9 repelling beads joined by 8 springs into a tree

Classical beads a to i move in three dimensions. Each of the springs ab, bc, cd, ci, de, ef, eg, eh has the energy r²/2, and each of the 36 pairs of beads adds 1/r², r being their distance. Springs can cross. Enclose the lowest energy E₀.

Bounds are rounded outwards (lower ones down, upper ones up), the best c down, and energies in other dimensions up. Unless stated otherwise, gaps come from the printed bounds, and shares of the gap are rounded so that they add up.

For any w > 0, 1/r² ≥ m(w) − wr²/2 with m = √(2w), and equality at w = 2/r⁴. Giving each pair a weight w leaves Σ m(w) plus a quadratic form in the positions, with the matrix Ω = L − L(w), where L is the springs' graph Laplacian and L(w) that of the weights. So Ω ⪰ 0 proves E₀ ≥ Σ m(w).

Equal weights. The degrees are 1, 2, 3, 2, 4, 1, 1, 1, 1, and det(λ − L) = λ(λ − 1)²(λ⁶ − 14λ⁵ + 72λ⁴ − 168λ³ + 179λ² − 76λ + 9). Its lowest nonzero root, 0.18836, must cover the eigenvalue 9w of L(w), so w = 0.02092 (rounded down) and E₀ ≥ 7.36.

Paths. There are 8, 11, 7, 7, 3 pairs at graph distances D = 1, 2, 3, 4, 5. Try w = c/D⁴. By Cauchy–Schwarz a pair's r² is at most D times the sum of r² along a shortest path, so it loads each spring there by c/D³, shared equally among such paths. The loads, divided by c, are
de: 1 + 4/8 + 5/27 + 7/64 + 3/125 = 1.8186
cd: 1 + 3/8 + 6/27 + 7/64 + 3/125 = 1.7306
bc: 1 + 3/8 + 3/27 + 4/64 + 3/125 = 1.5726
ef eg eh: 1 + 3/8 + 1/27 + 2/64 + 1/125 = 1.4513
ci: 1 + 2/8 + 2/27 + 3/64 = 1.3709
ab: 1 + 1/8 + 2/27 + 1/64 + 3/125 = 1.2387
Loads up to 1 keep Ω ⪰ 0, so c ≈ 0.5499. The unrounded c gives m ≈ 1.0487, 0.2622, 0.1165, 0.0655, 0.0419 and E₀ ≥ 12.67. Testing Ω directly allows c = 0.6415, for 13.68.

Free weights. E is convex in the Gram matrix of the beads, so its minimum in 8 dimensions is easy to find, and its unrounded distances give the best w, here rounded down.
pairs | D | r | w | m | r in 3D
ab | 1 | 1.255 | 0.806 | 1.2696 | 1.25
bc | 1 | 1.368 | 0.57 | 1.0677 | 1.37
cd | 1 | 1.417 | 0.496 | 0.9960 | 1.42
ci | 1 | 1.304 | 0.691 | 1.1756 | 1.30
de | 1 | 1.462 | 0.437 | 0.9349 | 1.46
ef eg eh | 1 | 1.344 | 0.612 | 1.1063 | 1.34
ac | 2 | 2.622 | 0.0422 | 0.2905 | 2.62
bd | 2 | 2.554 | 0.0469 | 0.3063 | 2.56
bi | 2 | 2.171 | 0.0899 | 0.4240 | 2.17
ce | 2 | 2.879 | 0.0291 | 0.2412 | 2.88
df dg dh | 2 | 2.365 | 0.0638 | 0.3572 | 2.37
di | 2 | 2.338 | 0.0669 | 0.3658 | 2.34
fg fh gh | 2 | 2.113 | 0.1 | 0.4472 | 2.11–2.12
ad | 3 | 3.754 | 0.01 | 0.1414 | 3.76
ai | 3 | 3.254 | 0.0178 | 0.1887 | 3.24
be | 3 | 3.951 | 0.00821 | 0.1281 | 3.96
cf cg ch | 3 | 3.653 | 0.0112 | 0.1497 | 3.65–3.67
ei | 3 | 3.671 | 0.011 | 0.1483 | 3.67
ae | 4 | 5.089 | 0.00298 | 0.0772 | 5.10
bf bg bh | 4 | 4.663 | 0.00423 | 0.0920 | 4.43–4.79
fi gi hi | 4 | 4.381 | 0.00543 | 0.1042 | 4.21–4.71
af ag ah | 5 | 5.751 | 0.00182 | 0.0603 | 5.38–5.94
Ω has the diagonal 0.116, 0.466, 1.138, 0.752, 1.676, 0.102, 0.102, 0.102, 0.107, and exact elimination finds only the positive pivots 0.116, 0.141, 0.205, 0.143, 0.136, 0.001, 0.0008, 0.0002. So E₀ ≥ 14.706. Weights of 14 digits (<0.01 s) give 14.7149, and with the best of 150 descents in 3D,
14.7149 ≤ E₀ ≤ 14.7184.

Relative to the upper bound, the gap is 50% with equal weights, 14% with paths, 7.1% with the best c and 0.024% with free weights. The relaxed optimum spans 4 dimensions (numerically), with Σx² = 37.7, 4.36, 2.23, 2.23 along its principal axes. The trial has Σx² = 37.9, 6.48, 2.24. Of the gap, from unrounded values, 0.2% is the quadratic form Ω, and the tangents lose 99.8%, led by the rows of fi (51.8%), af (24.0%) and bf (22.9%). The best energies found in 1D (22.0892) and in 2D (14.8887) obey the same bound.